Building Bazley's bound for ¹A₁, ³A₁ and ³B₂ in LiH₃⁴⁺ (T shape, R = 1.5 bohr)

Two electrons move in the continuum around fixed nuclei: H(1), H(2) and H(3) are each a distance R from Li, with H(1) and H(2) opposite and H(3) at right angles to them, where R = 1.5. In atomic units Ĥ = h₁ + h₂ + 1/r₁₂, with h = −∇²/2 − 3/r_Li − 1/r_H(1) − 1/r_H(2) − 1/r_H(3). Energies omit the nuclear repulsion, 3·3/1.5 + 2·1/2.121 + 1/3 ≈ 7.276. The point group is C2v, with Li at (0, 0, −0.25), H(1) at (0, 1.50, −0.25), H(2) at (0, −1.50, −0.25) and H(3) at (0, 0, 1.25). In each of the sectors ¹A₁ (totally symmetric), ³A₁ and ³B₂ (transforming like y), the levels are E₀ ≤ E₁ ≤ …, with each multiplet counted once. Which configurations carry the lower bound on E₀?

Bounds are rounded outwards (lower ones down, upper ones up). Gaps and percentages come from the printed numbers.

The states of h below −0.83 are counted by the eigenvalues above 1 of its Birman–Schwinger kernel. Expanding that in 2024 Sturmians, with a bound on the rest, shows that eigenvalue number 31 is at most 0.972, so there are only 30: 13×a₁ + 7×b₂ + 7×b₁ + 3×a₂. Gaussian orbitals |i⟩ approximate those, and 3×b₂ + 7×a₁ + 3×b₁ + a₂ more, marked °, allow for correlation. Bounds on their residuals prove h ≥ Σ eᵢ|i⟩⟨i| − 0.83(1 − P), where P projects on all 44. These are the main ones used below, with their radius about the centre of charge, their mean inverse distance from each kind of centre (which shows where they sit) and their e:

orbital | √⟨r²⟩ | ⟨1/r_Li⟩ | ⟨1/r_H(1)⟩ | ⟨1/r_H(3)⟩ | e
1a₁ | 0.622 | 2.99 | 0.67 | 0.68 | −6.509
1b₂ | 1.47 | 0.86 | 0.88 | 0.56 | −3.256
2a₁ | 1.39 | 0.93 | 0.56 | 1.25 | −3.246
3a₁ | 1.73 | 0.87 | 0.79 | 0.50 | −2.808
4a₁ | 1.9 | 0.67 | 0.62 | 0.63 | −2.115
2b₂ | 2.1 | 0.55 | 0.52 | 0.58 | −1.855
3b₂ | 2.7 | 0.57 | 0.51 | 0.40 | −1.644
6a₁ | 2.8 | 0.50 | 0.38 | 0.55 | −1.616
7a₁ | 3.3 | 0.48 | 0.39 | 0.30 | −1.417
7b₂ | 4.7 | 0.33 | 0.30 | 0.26 | −0.970
12a₁ | 4.8 | 0.31 | 0.25 | 0.32 | −0.962
13a₁ | 5.5 | 0.29 | 0.25 | 0.20 | −0.866
17a₁° | 2.5 | 1.30 | 0.51 | 1.02 | −0.206
10b₂° | 2.1 | 1.42 | 0.65 | 0.60 | −0.128
18a₁° | 2.5 | 1.68 | 0.74 | 0.51 | −0.027
20a₁° | 1.4 | 1.79 | 1.13 | 0.57 | 0.650

Without repulsion a configuration has its bare energy, the sum of its e. A state with an electron outside P is only known to lie above −6.509 − 0.83 = −7.339, a ceiling on every bound from these orbitals. Bazley's projection restores part of the repulsion: by Cauchy–Schwarz, 1/r₁₂ is at least the operator that is (Q r₁₂ Q)⁻¹ on a set Q of configurations and 0 elsewhere, so that replacement lowers every level. A bound is set either by an eigenvalue of the matrix inside Q or by something left outside. Q starts from the lowest configuration. Each later step adds the lowest one outside if that holds the bound down, and otherwise the one that gains most at that step. The first few give a certificate: with their bare energies D on a diagonal and a rounded matrix M ≥ Q r₁₂ Q, completing squares in D + M⁻¹ − x leaves as many negative ones as there are eigenvalues below x. That is done with the exact M⁻¹ and shown rounded, without terms under 0.0005, and rounding M and x can leave it a little below the table's row for the same configurations. The conclusions use each table's last row, and not these short certificates.

¹A₁ has 20·21/2 (a₁⊗a₁) + 10·11/2 (b₂⊗b₂) + 10·11/2 (b₁⊗b₁) + 4·5/2 (a₂⊗a₂) = 330 configurations. From above, 256 correlated Gaussians give −11.3017, which leaves 1.7163 to recover from bare (1a₁)².

added to Q | its bare energy | bound set by | E₀ ≥ | recovered
(1a₁)² | −6.509 − 6.509 = −13.018 | Q's matrix | −11.652 | 79.6%
1a₁ 3a₁ | −6.509 − 2.808 = −9.317 | Q's matrix | −11.622 | 81.3%
1a₁ 2a₁ | −6.509 − 3.246 = −9.755 | Q's matrix | −11.599 | 82.7%
1a₁ 18a₁° | −6.509 − 0.027 = −6.536 | Q's matrix | −11.588 | 83.3%
1a₁ 20a₁° | −6.509 + 0.650 = −5.859 | Q's matrix | −11.577 | 84.0%
1a₁ 7a₁ | −6.509 − 1.417 = −7.926 | Q's matrix | −11.564 | 84.7%
1a₁ 13a₁ | −6.509 − 0.866 = −7.375 | Q's matrix | −11.549 | 85.6%
all 330 |  | Q's matrix | −11.429 | 92.6%

For the first three, with x = −11.602:

rows of M | rows of M⁻¹, to four decimals | diagonal of D + M⁻¹ − x
0.733  −0.180  −0.161 | 1.4339  0.1510  0.1482 | 0.0179
−0.180  1.621  0.090 | 0.1510  0.6349  −0.0224 | 2.9199
−0.161  0.090  1.466 | 0.1482  −0.0224  0.6998 | 2.5468

The quadratic form is about 2.920(v₂ + 0.052v₁ − 0.008v₃)² + 2.547(v₃ + 0.059v₁)² + 0.0013v₁². Outside Q nothing is below 1a₁ 4a₁ at −8.624, so E₀ ≥ −11.602, against the table's −11.599.

³A₁ has 20·19/2 (a₁⊗a₁) + 10·9/2 (b₂⊗b₂) + 10·9/2 (b₁⊗b₁) + 4·3/2 (a₂⊗a₂) = 286 configurations. From above, 256 correlated Gaussians give −9.0447, which leaves 0.7103 to recover from bare 1a₁ 2a₁.

added to Q | its bare energy | bound set by | E₀ ≥ | recovered
1a₁ 2a₁ | −6.509 − 3.246 = −9.755 | 1a₁ 3a₁ | −9.317 | 61.7%
1a₁ 3a₁ | −6.509 − 2.808 = −9.317 | Q's matrix | −9.117 | 89.8%
1a₁ 6a₁ | −6.509 − 1.616 = −8.125 | Q's matrix | −9.104 | 91.7%
1a₁ 17a₁° | −6.509 − 0.206 = −6.715 | Q's matrix | −9.100 | 92.2%
1a₁ 12a₁ | −6.509 − 0.962 = −7.471 | Q's matrix | −9.094 | 93.1%
2a₁ 3a₁ | −3.246 − 2.808 = −6.054 | Q's matrix | −9.091 | 93.5%
2a₁ 4a₁ | −3.246 − 2.115 = −5.361 | Q's matrix | −9.088 | 93.9%
all 286 |  | Q's matrix | −9.057 | 98.3%

For the first three, with x = −9.105:

rows of M | rows of M⁻¹, to four decimals | diagonal of D + M⁻¹ − x
1.567  −0.063  −0.350 | 0.6574  0.0227  0.0821 | 0.0074
−0.063  1.674  0.042 | 0.0227  0.5984  −0.0062 | 0.3864
−0.350  0.042  2.791 | 0.0821  −0.0062  0.3687 | 1.3487

The quadratic form is about 1.349(v₃ + 0.061v₁ − 0.005v₂)² + 0.386(v₂ + 0.060v₁)² + 0.0010v₁². Outside Q nothing is below 1a₁ 4a₁ at −8.624, so E₀ ≥ −9.105, against the table's −9.104.

³B₂ has 20·10 (a₁⊗b₂) + 10·4 (b₁⊗a₂) = 240 configurations. From above, 256 correlated Gaussians give −9.0297, which leaves 0.7353 to recover from bare 1a₁ 1b₂.

added to Q | its bare energy | bound set by | E₀ ≥ | recovered
1a₁ 1b₂ | −6.509 − 3.256 = −9.765 | Q's matrix | −9.109 | 89.2%
1a₁ 3b₂ | −6.509 − 1.644 = −8.153 | Q's matrix | −9.091 | 91.7%
1b₂ 3a₁ | −3.256 − 2.808 = −6.064 | Q's matrix | −9.084 | 92.6%
1a₁ 10b₂° | −6.509 − 0.128 = −6.637 | Q's matrix | −9.080 | 93.2%
1a₁ 7b₂ | −6.509 − 0.970 = −7.479 | Q's matrix | −9.073 | 94.1%
3a₁ 3b₂ | −2.808 − 1.644 = −4.452 | Q's matrix | −9.070 | 94.5%
3a₁ 10b₂° | −2.808 − 0.128 = −2.936 | Q's matrix | −9.068 | 94.8%
all 240 |  | Q's matrix | −9.043 | 98.2%

For the first three, with x = −9.085:

rows of M | rows of M⁻¹, to four decimals | diagonal of D + M⁻¹ − x
1.525  −0.384  −0.221 | 0.6900  0.1018  0.0597 | 0.0100
−0.384  2.570  0.054 | 0.1018  0.4043  0.0003 | 1.3363
−0.221  0.054  2.463 | 0.0597  0.0003  0.4114 | 3.4324

The quadratic form is about 3.432(v₃ + 0.017v₁)² + 1.336(v₂ + 0.076v₁)² + 0.0012v₁². Outside Q nothing is below 1a₁ 2b₂ at −8.364, so E₀ ≥ −9.085, against the table's −9.084.

Taking out of the full Q every configuration with an orbital of one symmetry lowers the bounds by:

orbitals | ¹A₁ | ³A₁ | ³B₂
a₁ | 1.589 (to bare (1a₁)²) | 0.698 (to bare 1a₁ 2a₁) | 0.722 (to bare 1a₁ 1b₂)
b₂ | 0.022 | 0.004 | 0.722 (to bare 1a₁ 1b₂)
b₁ | 0.021 | 0.003 | 0.004
a₂ | under 0.001 | under 0.001 | 0.004

The full bounds took 32 s. In the vector that attains each (uncertified), the slack comes from the projected repulsion and from replacing h by e. Those two parts reach from the unrounded bound up to that vector's own true energy, and so need not add up to the gap to the Gaussians' upper bound. That gap is also given relative to the ionization energy (the ion's ground energy, from a separate trial function, less this level's upper bound: −6.507 + 11.301 = 4.794 for ¹A₁, −6.507 + 9.044 = 2.537 for ³A₁, −6.507 + 9.029 = 2.522 for ³B₂).

sector | leading weights | true − projected repulsion | ⟨h₁ + h₂⟩ − bare | gap
¹A₁ | (1a₁)² 0.979, 1a₁ 2a₁ 0.0076, 1a₁ 3a₁ 0.0070 | 1.6338 − 1.5006 = 0.1332 | 0.0102 | 0.1273 (2.7%)
³A₁ | 1a₁ 2a₁ 0.980, 1a₁ 6a₁ 0.0075, 1a₁ 3a₁ 0.0056 | 0.6753 − 0.6690 = 0.0063 | 0.0080 | 0.0123 (0.48%)
³B₂ | 1a₁ 1b₂ 0.985, 1a₁ 3b₂ 0.011, 1a₁ 10b₂° 0.00086 | 0.7007 − 0.6923 = 0.0084 | 0.0071 | 0.0133 (0.53%)